O(6) quantum rotors on the Shastry–Sutherland lattice

Each site of the infinite Shastry–Sutherland lattice (a square lattice with orthogonal diagonals in every second square) has a unit vector n with 6 components, whose squared angular momentum L² has levels l(l + 4). A site has 4 square bonds and 1 diagonal bond.
H = ½ Σ L_i² − 4 Σ_square n_i·n_j − 2 Σ_diagonal n_i·n_j.
Bound the ground-state energy per site, e.

Bounds are rounded outwards (lower ones down, upper ones up). Gaps come from the printed bounds.

Write the coupling as −9n·γn, where the matrix γ has 2/9 on square bonds and 1/9 on diagonal bonds. Then −1 ≤ γ ≤ 1, and dropping L² gives e ≥ −9. Next give each bond the share |γ_ij| of its ends' kinetic energy. Its ground state is rotation invariant, and there it is |γ_ij| times the pendulum L² − 18 cos θ, with cos θ = n_i·n_j, which is tridiagonal on the zonal harmonics C_l, since cos θ C_l = ((l + 4)C_(l+1) + l C_(l−1))/(2l + 4). Its off-diagonal entries are negative, so putting any positive numbers in place of the C_l bounds it by the least ratio of a row's value to its C_l. Successive ratios C_l/C_(l−1) = 0.386, 0.279, 0.209, 0.162, 0.16, 1, 1, … give at least −6.962. The shares add up to ½ per site, so e ≥ −3.481.

Completing a square gives L_i² ≥ div F_i − F_i² for any tangent field F_i. For a matrix B = b(γ), let F_i be the part of (Bn)_i tangent to the sphere, and s = n_i·(Bn)_i. Then L_i² ≥ 5(B_ii − s) + s² − (Bn)_i², and s² − 5s ≥ −25/4. What is left of H is a quadratic form in unit vectors, which its extreme eigenvalue bounds, so
e ≥ (5/2) tr b − 25/8 − ½ max(b² + 18γ),
with the trace taken per site and the maximum over −1 ≤ γ ≤ 1. Closed walks, with steps u = 2/9 and v = 1/9, give tr γ² = 4u² + v² = 17/81, tr γ³ = 6u²v = 8/243, tr γ⁴ = 36u⁴ + 16u²v² + v⁴ = 641/6561, tr γ⁵ = 120u⁴v + 20u²v³ ≈ 0.0339 and tr γ⁶ = 400u⁶ + 360u⁴v² + 36u²v⁴ + v⁶ ≈ 0.0593, while tr γ = 0.
b = 3.88 − 2.32γ has tr b = 3.88 and b² + 18γ = 15.0544 − 0.0032γ + 5.3824γ² ≤ 20.44, so e ≥ −3.645.
b = 4.28 − 2.38γ − 1.13γ² has tr b ≈ 4.04284 and b² + 18γ = 18.3184 − 2.3728γ − 4.0084γ² + 5.3788γ³ + 1.2769γ⁴ ≤ 18.593, so e ≥ −2.315.
b = 4.28 − 2.15γ − 0.98γ² − 0.57γ³ has tr b ≈ 4.05556 and b² + 18γ = 18.3184 − 0.404γ − 3.7663γ² − 0.6652γ³ + 3.4114γ⁴ + 1.1172γ⁵ + 0.3249γ⁶ ≤ 18.337, so e ≥ −2.155.
The spherical model's b = √(18 − 18γ) has tr b ≥ 4.0834 by Gauss quadrature, so e ≥ −1.917, which is the spin-wave energy less 25/8, but for rounding and the error of that quadrature.

From above, independent rotors with |ψ|² = exp(κ cos θ) have ⟨cos θ⟩ = m(κ) = I₃(κ)/I₂(κ) and energy (5/8)κm − 9m². At κ = 5.7, m = 0.6296 and e ≤ −1.324. Let |ψ|² be the distribution of the directions of Gaussian vectors, each component with covariance R = (18 + 0.12 − 18γ)^(−1/2), plus 0.067 in every entry. Their correlation ρ ≥ 0.363676 and 0.335810 across bonds gives ⟨n_i·n_j⟩ = (75π/256)ρ ₂F₁(½, ½; 4; ρ²) ≥ 0.337576 and 0.311311. The kinetic energy is ⅛ of the Fisher information under rotations, which forgetting the lengths can't raise. So it is at most (15/4)(R_ii (R⁻¹)_ii − 1) ≤ 1.68489, and e ≤ 1.68489 − 8 × 0.337576 − 0.311311 ≤ −1.327.

The table collects the lower bounds, by the degree of b. Gaps to −1.327 are relative to the best trial state's |e|, 1.327.
method | e ≥ | gap | seconds
single bonds | −3.481 | 162% | –
degree 1 | −3.645 | 175% | 0.005
degree 2 | −2.315 | 74% | 0.01
degree 3 | −2.155 | 62% | 0.01
degree 5 | −1.996 | 50% | 0.02
degree 8 | −1.940 | 46% | 0.07
square root | −1.917 | 44% | 0.1
So −1.917 ≤ e ≤ −1.327. Second-order perturbation theory gives −(2 × 16 + 1/2 × 4)/30 ≈ −1.133, above a trial state. Spin waves give −9 + 5/2 × 4.084 ≈ 1.21, above a trial state.

With N components, the coupling scaled as N(N − 1), and the better lower bound's gap relative to the size of the upper bound:
N | factor | e ≥ (bonds) | e ≥ (square root) | e ≤ | state | gap
2 | 1/15 | −0.254 | −0.198 | −0.118 | product | 68%
3 | 0.2 | −0.728 | −0.474 | −0.308 | product | 54%
5 | 2/3 | −2.34 | −1.34 | −0.91 | product | 47%
9 | 2.4 | −8.24 | −4.30 | −3.37 | Gaussian | 28%
16 | 8 | −27.09 | −13.51 | −11.79 | Gaussian | 15%
32 | 496/15 | −111.08 | −53.77 | −50.24 | Gaussian | 7.0%